Ground-state bootstrap of a soft mode with two components

On the whole of ℝ², with ħ = 1, H = ½(p_x² + p_y²) + V and
  V = 0.5(x² + y²) − (x² + y²)² + 0.25(x² + y²)³ + 0.5(x + y).
Bound the ground energy E₀ on both sides.

Bounds, including derived ones, are rounded outwards (lower ones down, upper ones up). Widths, growth factors and percentages come from the printed numbers, and keep two significant digits.

Expanded, V = 0.25x⁶ + 0.75x⁴y² + 0.75x²y⁴ + 0.25y⁶ − x⁴ − 2x²y² − y⁴ + 0.5x² + 0.5y² + 0.5x + 0.5y. The ground state is invariant under (x, y) → (y, x). The partial derivatives of V are
  V_x = 1.5x⁵ + 3x³y² + 1.5xy⁴ − 4x³ − 4xy² + x + 0.5
  V_y = 1.5x⁴y + 3x²y³ + 1.5y⁵ − 4x²y − 4y³ + y + 0.5
Stationarity, ⟨[H, O]⟩ = 0, gives
  O = xp_x: ⟨p_x²⟩ = 1.5⟨x⁶⟩ + 3⟨x⁴y²⟩ + 1.5⟨x²y⁴⟩ − 4⟨x⁴⟩ − 4⟨x²y²⟩ + ⟨x²⟩ + 0.5⟨x⟩
  O = p_x: 1.5⟨x⁵⟩ + 3⟨x³y²⟩ + 1.5⟨xy⁴⟩ − 4⟨x³⟩ − 4⟨xy²⟩ + ⟨x⟩ + 0.5 = 0
So E₀ = ⟨ε⟩, with ε = x⁶ + 3x⁴y² + 3x²y⁴ + y⁶ − 3x⁴ − 6x²y² − 3y⁴ + x² + y² + 0.75x + 0.75y.

Every state has ⟨O†O⟩ ≥ 0, and the ground state also has ⟨O†[H, O]⟩ ≥ 0, as O cannot lower its energy. For O = ∂_x + W, with a polynomial W, these are ⟨P⟩ ≥ 0 and ⟨N⟩ ≥ 0, where
  P = xV_x + W² − W_x, N = ½V_xx − 2WV_x + 0.5|∇W|², and likewise in the other variables.

From below:
  O = ∂_x + 0.35 − 0.23x − 0.2y − 0.02x² − 0.11xy + 0.1y² + 0.43x³ + 0.05x²y + 0.42xy² + 0.13y³: P₁ = 1.6849x⁶ + 0.043x⁵y + 3.3637x⁴y² + 0.1538x³y³ + 1.6894x²y⁴ + 0.1092xy⁵ + 0.0169y⁶ − 0.0172x⁵ − 0.0966x⁴y + 0.0582x³y² − 0.0876x²y³ + 0.0554xy⁴ + 0.026y⁵ − 4.1974x⁴ − 0.1906x³y − 4.2051x²y² − 0.2498xy³ − 0.042y⁴ + 0.3102x³ + 0.0936x²y + 0.292xy² + 0.051y³ − 0.2511x² − 0.085xy − 0.31y² + 0.379x − 0.03y + 0.3525
  O = ∂_y + 0.35 − 0.2x − 0.23y + 0.1x² − 0.11xy − 0.02y² + 0.13x³ + 0.42x²y + 0.05xy² + 0.43y³: P₂ = 0.0169x⁶ + 0.1092x⁵y + 1.6894x⁴y² + 0.1538x³y³ + 3.3637x²y⁴ + 0.043xy⁵ + 1.6849y⁶ + 0.026x⁵ + 0.0554x⁴y − 0.0876x³y² + 0.0582x²y³ − 0.0966xy⁴ − 0.0172y⁵ − 0.042x⁴ − 0.2498x³y − 4.2051x²y² − 0.1906xy³ − 4.1974y⁴ + 0.051x³ + 0.292x²y + 0.0936xy² + 0.3102y³ − 0.31x² − 0.085xy − 0.2511y² − 0.03x + 0.379y + 0.3525
  ε − 0.5P₁ − 0.5P₂ = 0.1491x⁶ − 0.0761x⁵y + 0.47345x⁴y² − 0.1538x³y³ + 0.47345x²y⁴ − 0.0761xy⁵ + 0.1491y⁶ − 0.0044x⁵ + 0.0206x⁴y + 0.0147x³y² + 0.0147x²y³ + 0.0206xy⁴ − 0.0044y⁵ − 0.8803x⁴ + 0.2202x³y − 1.7949x²y² + 0.2202xy³ − 0.8803y⁴ − 0.1806x³ − 0.1928x²y − 0.1928xy² − 0.1806y³ + 1.28055x² + 0.085xy + 1.28055y² + 0.5755x + 0.5755y − 0.3525
This is −0.51 plus a sum of squares, whose exact Gram matrix has size 10.
Hence E₀ ≥ −0.51.

From above:
  O = ∂_x + 3.2x − 0.8xy + 0.8y²: N₃ = 2.4x⁶y − 2.4x⁵y² + 4.8x⁴y³ − 4.8x³y⁴ + 2.4x²y⁵ − 2.4xy⁶ − 9.6x⁶ − 19.2x⁴y² − 9.6x²y⁴ − 6.4x⁴y + 6.4x³y² − 6.4x²y³ + 6.4xy⁴ + 29.35x⁴ + 30.1x²y² + 0.75y⁴ + 1.6x²y − 1.6xy² − 12.08x² − 0.48xy − 1.2y² − 3.2x − 2.56y + 5.62
  O = ∂_y + 3.2y + 0.8x² − 0.8xy: N₄ = −2.4x⁶y + 2.4x⁵y² − 4.8x⁴y³ + 4.8x³y⁴ − 2.4x²y⁵ + 2.4xy⁶ − 9.6x⁴y² − 19.2x²y⁴ − 9.6y⁶ + 6.4x⁴y − 6.4x³y² + 6.4x²y³ − 6.4xy⁴ + 0.75x⁴ + 30.1x²y² + 29.35y⁴ − 1.6x²y + 1.6xy² − 1.2x² − 0.48xy − 12.08y² − 2.56x − 3.2y + 5.62
  −ε − 0.11N₃ − 0.11N₄ + 0.03V_x + 0.03V_y = 0.056x⁶ + 0.168x⁴y² + 0.168x²y⁴ + 0.056y⁶ + 0.045x⁵ + 0.045x⁴y + 0.09x³y² + 0.09x²y³ + 0.045xy⁴ + 0.045y⁵ − 0.311x⁴ − 0.622x²y² − 0.311y⁴ − 0.12x³ − 0.12x²y − 0.12xy² − 0.12y³ + 0.4608x² + 0.1056xy + 0.4608y² − 0.0864x − 0.0864y − 1.2064
This is −1.36 plus a sum of squares, whose exact Gram matrix has size 10.
Hence E₀ ≤ 1.36.

Give weight 1 to x and y and weight 3 to each momentum. Both conditions, for all O up to a total weight, and stationarity, for products of two such O, form a semidefinite program in the moments. Its least and greatest ⟨H⟩ bound E₀, and its duals are checked exactly. The width between the bounds is relative to the zero-point energy, E₀ − min V ≈ 2.02.

constraints | free moments | lower | upper | width | seconds
⟨V⟩ with position moments only | 15 | −2.2122 | none | — | 0.02
weight 3, without ⟨O†[H, O]⟩ ≥ 0 | 14 | −0.48 | none | — | 0.03
weight 3 (12 operators) | 19 | −0.48 | 1.17 | 0.82 | 0.06
weight 4 (21 operators) | 34 | −0.287 | 0.02 | 0.15 | 0.1
weight 5 (33 operators) | 52 | −0.1993 | −0.168 | 0.015 | 0.4
weight 6 (51 operators) | 70 | −0.19436 | −0.1925 | 9.2×10⁻⁴ | 1
weight 7 (75 operators) | 97 | −0.19416662 | −0.1941603 | 3.1×10⁻⁶ | 3
weight 8 (105 operators) | 130 | −0.19416599 | −0.19416598 | 5.0×10⁻⁹ | 10

Trial states give E₀ ≤ −0.04 (Hartree product) and E₀ ≤ −0.19416595 (44 oscillator states a variable). The bootstrap's upper bound passes the first at weight 5.

With constraints left out at weight 6, each bound's distance from the opposite end of the best interval, [−0.19416599, −0.19416598], grows by the factor in brackets:

restriction | lower | upper
momenta appear in no product | −0.247 (×270) | 0.88 (×640)
no product of two momenta | −0.19458 (×2.1) | −0.1907 (×2.1)
no O above weight 3 mixes variables | −0.242 (×250) | 0.32 (×310)
⟨O†O⟩ only without momenta | −0.284 (×460) | −0.03 (×99)
⟨O†O⟩ only to weight 5 | −0.1964 (×12) | −0.181 (×7.9)

The same constraints bound other means. The further columns are uncertified.

mean of | certified at weight 6 | a loose optimum at weight 3, without ⟨O†[H, O]⟩ ≥ 0 | Hartree product state
x | [−0.6331, −0.6303] | −0.52 | −0.55
x² | [0.8450, 0.8468] | 0.74 | 0.73
xy | [0.2999, 0.3017] | 0.18 | 0.31
x⁴ | [1.4527, 1.4571] | 1.47 | 1.08
p_x² | [0.8063, 0.8095] | 0.56 | 0.76

O = x − y + 0.13x² − 0.13y² − 0.04x³ + 0.09x²y − 0.09xy² + 0.04y³ has zero mean, ⟨O[H, O]⟩ ≤ 0.5555 and ⟨O²⟩ ≥ 0.651, so E₁ − E₀ ≤ 0.854 (diagonalization gives 0.845). The variance of x is at least 0.444, so the dipole sum rule makes its polarizability at least 4 × 0.444² ≥ 0.788. A Gaussian with variances 0.29 and 0.29, centred at (−0.58, −0.58), gives E₀ ≤ 0.201, above the best upper bound by 20% of the zero-point energy.